Barta bounds for the 2pπ level of NeLi¹²⁺ at R = 0.6

An electron in ℝ³ has H = −½Δ − 10/r_A − 3/r_B in atomic units, with A and B fixed 0.6 apart. With ξ = (r_A+r_B)/0.6 and η = (r_B−r_A)/0.6, 2pπ is ρe^(iφ)f(ξ)g(η), in cylindrical ρ and φ, where f has no node and g has no node. We enclose its energy E without any integral.

Bounds are rounded outwards (lower ones down, upper ones up). Gaps come from the printed bounds.

The atomic ψ = ρe^(iφ)exp(−5r_A) has Hψ/ψ = −25/2 − 3/r_B, which has no floor. With both cusps, ρe^(iφ)exp(−5r_A − (3/2)r_B) has Hψ/ψ = −109/8 − (15/2)cos θ, where AB subtends θ at the electron, so −169/8 ≤ E ≤ −49/8.

For E = −(50/9)p², 2r_Ar_B(H−E) acts on fg as the sum of
X = −(ξ²−1)∂² − 4ξ∂ + p²(ξ²−1) − 7.8ξ and Y = −(1−η²)∂² + 4η∂ + p²(1−η²) − 4.2η.
X's lowest eigenvalue α and Y's lowest β grow with p and cancel at 2pπ, so α + β ≥ 0 at some p proves E ≥ −(50/9)p². By Barta's inequality they lie within the ranges of Xf/f and Yg/g for positive trial functions.

From below, take p = 1.76, t = (ξ−1)/(ξ+1) in [0,1), and f = (ξ+1)^(0.22) e^(−1.76ξ)h(t). Then Xf/f has the term (3.52×2.22 − 7.8)ξ ≥ 0.0144, and the rest is −1.2144 − 0.2684t − [t(1−t)²h″ + (2 − 8.6t − 0.44t²)h′]/h. Put h = exp(∫v dt) with v = 0.03. That makes the rest
−1.2744 − 0.0113t + 0.015t² − 0.0009t³,
whose turning and end values are −1.2744 at t = 0, −1.2766 at 0.39 and −1.2716 at 1. Adding the ξ term's 0.0144, α ≥ −1.263.
Put g = exp(∫v dη) with v = 1.1 + 0.37η. Then Yg/g = 3.0976 − 4.2η − 3.0976η² − (1−η²)(1.58 + 0.814η + 0.1369η²) + 4η(1.1 + 0.37η)
= 1.5176 − 0.614η − 0.1745η² + 0.814η³ + 0.1369η⁴,
whose turning and end values are 1.2800 at η = −1, 1.6900 at −0.46, 1.2750 at 0.54 and 1.6800 at 1. So β ≥ 1.274, α + β ≥ 0.011, and E ≥ −(50/9)(1.76)² ≥ −17.21. Here and below, coefficients are shown rounded, but each step and value uses the exact ones.

From above, take p = 1.735, and f = (ξ+1)^(0.24) e^(−1.735ξ)h(t). Then Xf/f has the term (3.47×2.24 − 7.8)ξ ≤ −0.0272, and the rest is −1.3128 − 0.2976t − [t(1−t)²h″ + (2 − 8.46t − 0.48t²)h′]/h. Put h = exp(∫v dt) with v = 0.03. That makes the rest
−1.3728 − 0.0447t + 0.0162t² − 0.0009t³,
which runs from −1.3728 at t = 0 to −1.4022 at 1. Adding the ξ term's −0.0272, α ≤ −1.400.
Put g = exp(∫v dη) with v = 1.22 + 0.17η. Then Yg/g = 3.0102 − 4.2η − 3.0102η² − (1−η²)(1.6584 + 0.4148η + 0.0289η²) + 4η(1.22 + 0.17η)
= 1.3518 + 0.2652η − 0.7007η² + 0.4148η³ + 0.0289η⁴,
whose turning and end values are 0.0000 at η = −1, 1.3809 at 0.24, 1.3397 at 0.80 and 1.3600 at 1. So β ≤ 1.381, α + β ≤ −0.019, and E ≤ −(50/9)(1.735)² ≤ −16.72.

At p = 1.76, α's floor −1.263 becomes −1.47 without the coefficient 0.03. At p = 1.76, β's floor 1.274 becomes −2.72 without the coefficient 1.1 and −0.20 without the coefficient 0.37. Without (ξ+1)^(0.22), Xf/f would fall like −0.76ξ and give no bound.

Tuning p and the polynomials in the two exponents, of the listed degrees in t and η, gives these bounds on E. It starts from a fit to the finite-difference results below. The slack is how far the floors lie under α and β at the true p.
degrees | lower | upper | gap/(−E) | slack under α, β | time
0, 0 | −41.1 | −10.0 | 184% | 0.2, 6 | 6 ms
0, 1 | −21.2 | −16.4 | 28% | 0.2, 1 | 50 ms
1, 2 | −17.16 | −16.82 | 2.0% | 0.0002, 0.1 | 90 ms
1, 3 | −16.948 | −16.898 | 0.30% | 0.0002, 0.02 | 0.1 s
2, 4 | −16.9162 | −16.9146 | 0.0095% | 3×10⁻⁶, 0.0003 | 0.1 s
3, 6 | −16.91568 | −16.91542 | 0.0015% | <10⁻⁶, 5×10⁻⁵ | 0.2 s
4, 8 | −16.9155684 | −16.9155646 | 2.2×10⁻⁵% | <10⁻⁶, 1×10⁻⁶ | 0.2 s

Finite differences, uncertified, give E ≈ −16.9156 and α = −β ≈ −1.358. At degree 2, the best Yg/g touches its floor at −1.00 (weight 0.10) and 0.56 (weight 0.90), the weights being the Lagrange multipliers of the search for the highest floor. As a distribution these have ⟨η⟩ = 0.40 and ⟨η²⟩ = 0.38, against the true 0.43 and 0.32.